Temple and Schur bounds for Ni₃Mn as an open chain of 4

Sites 1, 2, 3 are Ni²⁺ (s = 1); site 4 is Mn²⁺ (s = 5/2). H = Σ J Sᵢ·Sⱼ over 3 bonds (model values, cm⁻¹):
J = 16 on 1–2, 2–3
J = 5 on 3–4
Bound E(S), the lowest energy of total spin S, and find the ground state's spin.

Bounds are rounded outwards (lower ones down, upper ones up), and the squared elements w and the terms of Schur's sum are rounded up. Errors and differences come from the printed numbers.

With S(…) summing spins, H is H₀ = 16 S(1,3)·S₂ plus V = 5 S₃·S₄. If S(1,3) and S(1,2,3) have spins a and b, H₀ has Kambe's levels ε = −8 a(a+1) + 8 b(b+1) − 16. Also 5 S₃·S₄ ≥ −5×1×(5/2 + 1) = −17.5.

By Weyl, a sector's nth level is at least its nth ε − 17.5; ρ is this bound for n = 2. Its first Kambe state has ⟨H⟩ = η ≥ E, where each bond of V adds J × projection factors × the dot product of the groups it joins. V's squared elements w to other states follow from 6j symbols, and only nonzero ones are listed. Temple gives E ≥ η − Σw/(ρ − η) if η < ρ. The Schur complement gives E ≥ L if L < ρ and Σ w/(ε − 17.5 − L) ≤ η − L.

S = 3/2, 6 multiplets: (a, b) = (2, 1) at ε = −48, (1, 1) at −16, (2, 2) at −16, (0, 1) at 0, …
  η = −48 + 5×(3/4)×(−7/2) = −61.125, and ρ = −33.5.
  To (1, 1) at −16: w = 5²×245/192 < 31.91
  To (2, 2) at −16: w = 5²×189/320 < 14.77
  To (1, 2) at 16: w = 5²×7/320 < 0.5469
  Temple: E ≥ −61.125 − 47.2269/27.625 ≥ −62.84.
  Schur: L = −62.74 works, as 31.91/29.24 + 14.77/29.24 + 0.5469/61.24 ≤ 1.092 + 0.506 + 0.009 = 1.607 ≤ 1.615.

S = 5/2, 7 multiplets: (a, b) = (2, 1) at ε = −48, (1, 0) at −32, (1, 1) at −16, (2, 2) at −16, …
  η = −48 + 5×(3/4)×(−1) = −51.75, and ρ = −49.5.
  To (1, 0) at −32: w = 5²×175/72 < 60.77
  To (1, 1) at −16: w = 5²×5/48 < 2.605
  To (2, 2) at −16: w = 5²×6/5 = 30
  To (1, 2) at 16: w = 5²×2/45 < 1.112
  Temple: E ≥ −51.75 − 94.487/2.25 ≥ −93.75, worse than Weyl's −65.5.
  Schur: L = −59.27 works, as 60.77/9.77 + 2.605/25.77 + 30/25.77 + 1.112/57.77 ≤ 6.221 + 0.102 + 1.165 + 0.02 = 7.508 ≤ 7.52.

S = 7/2, 6 multiplets: (a, b) = (2, 1) at ε = −48, (1, 1) at −16, (2, 2) at −16, (0, 1) at 0, …
  η = −48 + 5×(3/4)×(5/2) = −38.625, and ρ = −33.5.
  To (1, 1) at −16: w = 5²×125/192 < 16.28
  To (2, 2) at −16: w = 5²×81/64 < 31.65
  To (1, 2) at 16: w = 5²×3/64 < 1.172
  Temple: E ≥ −38.625 − 49.102/5.125 ≥ −48.21.
  Schur: L = −43.47 works, as 16.28/9.97 + 31.65/9.97 + 1.172/41.97 ≤ 1.633 + 3.175 + 0.028 = 4.836 ≤ 4.845.

Diagonalization certifies −62.23375 ≤ E(3/2) ≤ −62.23374. Errors from that upper end, relative to η − E ≈ −61.125 + 62.23374 = 1.10874, with Schur and Ritz keeping the lowest Kambe states exactly:
  Weyl: ≥ −65.5 (295%)
  Temple: ≥ −62.84 (55%)
  1 state: ≥ −62.74 (46%), ≤ −61.125 (100%)
  3 states: ≥ −62.256 (2.0%), ≤ −62.182 (4.7%)
  5 states: ≥ −62.23377 (<0.01%), ≤ −62.23334 (0.036%)
Second-order perturbation theory, −61.125 − 31.91/32 − 14.77/32 − 0.5469/64 ≈ −62.59, is too low by 32% of η − E.

For other spins Weyl gives E(1/2) ≥ −33.5 from (2, 2), E(9/2) ≥ −33.5 from (2, 2), E(11/2) ≥ 14.5 from (2, 3). So S = 3/2 is lowest, by between −59.27 + 62.23374 = 2.96374 and −51.75 + 62.23375 = 10.48375 cm⁻¹.